Bose–Hubbard model on the breathing kagome lattice at fixed chemical potential: moment bootstrap

Each site of the infinite breathing kagome lattice (up and down triangles share corners) holds any number of bosons, n = b†b. A site has 2 up bonds and 2 down bonds.
H = −Σ_up (b_i†b_j + h.c.) − ¼ Σ_down (b_i†b_j + h.c.) + 4 Σ n_i(n_i − 1) − 5 Σ n_i.
Bound e, the lowest energy per site over all particle numbers.

Bounds and proved ranges are rounded outwards (lower ends down, upper ends up). Gaps come from the rounded bounds.

For a first lower bound, dropping (b_i − b_j)†(b_i − b_j) ≥ 0 from every bond leaves 4n(n − 1) − (15/2)n on each site. For n = 0, 1, 2, … this convex function starts 0, −15/2, −7, 3/2, so e ≥ −15/2.

Trial states give the upper bounds −5.730 from a mean-field product with ⟨n⟩ = 1.27 and |⟨b⟩| = 0.92; −5.912 from a product of clusters of 3 sites.

The bootstrap works with the moments of a large periodic lattice's ground state, which stays a ground state when averaged over the space group, complex conjugation and the global phase. Let 1 be a neighbour of site 0 across an up bond and 2 be a neighbour across a down bond, and average over the choices. Then
e = −5⟨n⟩ + 4⟨b†²b²⟩ − 2⟨b₀†b₁⟩ − ½⟨b₀†b₂⟩.
Minimizing this under constraints that the ground state obeys gives a lower bound. For any operators O, the matrix ⟨O†O′⟩ is positive (positivity), and ⟨[H, O]⟩ = 0 (stationarity). As no O can lower the energy, the matrix G(O, O′) = ½⟨O†[H, O′] + O′†[H, O]⟩ is positive too (stability). For example,
G(b, b) = 5⟨n⟩ − 8⟨b†²b²⟩ + 2⟨b₀†b₁⟩ + ½⟨b₀†b₂⟩
G(b†, b†) = −5 + 11⟨n⟩ + 8⟨b†²b²⟩ − 2⟨b₀†b₁⟩ − ½⟨b₀†b₂⟩
G(n, n) = 2⟨b₀†b₁⟩ + ½⟨b₀†b₂⟩
G(b², b²) = 2⟨b†²b²⟩ − 16⟨b†³b³⟩ + 4⟨b₀†²b₀b₁⟩ + ⟨b₀†²b₀b₂⟩
G(b†b², b†b²) = −3⟨b†²b²⟩ − 19⟨b†³b³⟩ − 8⟨b†⁴b⁴⟩ + 4⟨b₀†²b₀b₁⟩ + ⟨b₀†²b₀b₂⟩ + 2⟨b₀†³b₀²b₁⟩ + ½⟨b₀†³b₀²b₂⟩
G(b†², b†²) = −4 + 88⟨n⟩ + 94⟨b†²b²⟩ + 16⟨b†³b³⟩ − 8⟨b₀†b₁⟩ − 2⟨b₀†b₂⟩ − 4⟨b₀†²b₀b₁⟩ − ⟨b₀†²b₀b₂⟩
G(b, b†b²) = −3⟨b†²b²⟩ − 8⟨b†³b³⟩ + 2⟨b₀†²b₀b₁⟩ + ½⟨b₀†²b₀b₂⟩

The first rung is positivity for the operators 1, b₀², b₀³, and b, b† and n on site 0 and its 4 neighbours. Later rungs add stationarity and stability, which grow with the moments in use, and these groups of operators with their adjoints (not counting any that the first rung has):
hops (8 operators): b_i†b_j, n_j on bonds at site 0
far (44 operators): b within three steps
two-step (28 operators): b_i†b_k for two-step paths that contain site 0, other than the hops
cubics (42 operators): b_i, n_i b_i, n_i b_j, b_i†b_j² on the hops' bonds
pairs (17 operators): b_i², b_i b_j there
quartics (25 operators): b_i†²b_i², b_i†²b_i b_j, n_i n_j there
integers: ⟨O†(n₀ − m)(n₀ − m − 1)O′⟩ is positive, for m = 0…3 and O of degree 2 or less
Each dual certificate is checked in interval arithmetic. Its residual is controlled by a priori bounds ⟨b†ᵏbᵏ⟩ ≤ 2.0, 1.9, 1.1, 0.70, … for k = 1, 2, …, which follow from G(bᵏ, bᵏ) ≥ 0.

Each row keeps the earlier constraints. Where there was a choice, the first column shows the gap that each candidate would leave, and the best was taken. Gaps to −5.912 are relative to the size of the best trial state's hopping energy, which is 2.24.
gap if added | added | moments | largest matrix | e ≥ | gap | seconds (other candidates excluded)
– | first rung | 11 | 6 | −8.266 | 105% | 0.02
– | stationarity and stability | 22 | 6 | −8.266 | 105% | 0.04
hops 20%, far 105%, two-step 36%, cubics 25%, pairs 105%, quartics 62%, integers 71% | hops | 114 | 14 | −6.356 | 20% | 0.07
far 20%, two-step 18%, cubics 14%, pairs 15%, quartics 9.2%, integers 20% | quartics | 283 | 39 | −6.117 | 9.2% | 0.2
far 9.2%, two-step 7.0%, cubics 8.6%, pairs 9.1%, integers 8.5% | two-step | 510 | 67 | −6.069 | 7.0% | 0.4
far 7.0%, cubics 6.8%, pairs 7.0%, integers 6.6% | integers | 550 | 67 | −6.060 | 6.6% | 0.6
far 6.6%, cubics 6.0%, pairs 6.6% | cubics | 864 | 67 | −6.047 | 6.0% | 1
far 5.1%, pairs 6.0% | far | 1563 | 67 | −6.027 | 5.1% | 7
– | pairs | 1563 | 67 | −6.026 | 5.1% | 8
The last rung has 215 stationarity equations. Its gap is 14% without stability, 10% without quartics, 7.3% without hops, 6.6% without cubics, 6.1% without two-step, 6.0% without far, 5.8% without integers, 5.3% without stationarity and still 5.1% without pairs.

Some optimal moments of the first and last rungs follow. They are uncertified, and quantities at an optimum use their unrounded values. Extremizing a moment on the last rung, with the energy held below the best trial state's, proves a range for it. A dash marks a first-rung moment that isn't in e, or a range that wasn't calculated.
moment | first rung | last rung | proved range
⟨n⟩ | 1.44 | 1.27 | 1.13 to 1.42
⟨b†²b²⟩ | 0.63 | 0.65 | 0.38 to 0.94
⟨b₀†b₁⟩ | 1.44 | 0.95 | 0.74 to 1.11
⟨b₀†b₂⟩ | 1.438 | 0.768 | –
⟨n₀n₁⟩ | – | 1.518 | –
⟨b†³b³⟩ | – | 0.074 | –
At the last optimum, G(b, b†b²)² ≤ G(b, b) G(b†b², b†b²) reads 0.529² ≤ 3.41 × 1.05. The density is strictly between 1 and 2, which excludes a Mott insulator of integer filling. Maximizing e under the same constraints, with no trial state, gives e ≤ −4.834. In all, −6.026 ≤ e ≤ −5.912. Fitted to the last rung's moments, the operator A ≈ b₀ + 1.65n₀b₀ − 0.66 Σ_up b_j − 0.14 Σ_down b_j + 0.11n₀ Σ_up b_j + 0.034n₀ Σ_down b_j − 0.59 Σ_up n_j b_j − 0.088 Σ_down n_j b_j has ⟨A†A⟩ = 0.0048 before rounding, against 1.3 for its first term alone, so its square is a nearly tight constraint.

With stationarity, stability, hops, quartics and two-step added, at other chemical potentials:
coefficient of Σ n | e ≥ | trial state's e | ⟨n⟩
−1 | −1.92 | −1.73 | 0.63 to 1.00
−3 | −3.79 | −3.63 | 0.84 to 1.19
−7 | −8.95 | −8.73 | 1.33 to 1.75
−9 | −12.37 | −12.11 | 1.58 to 2.00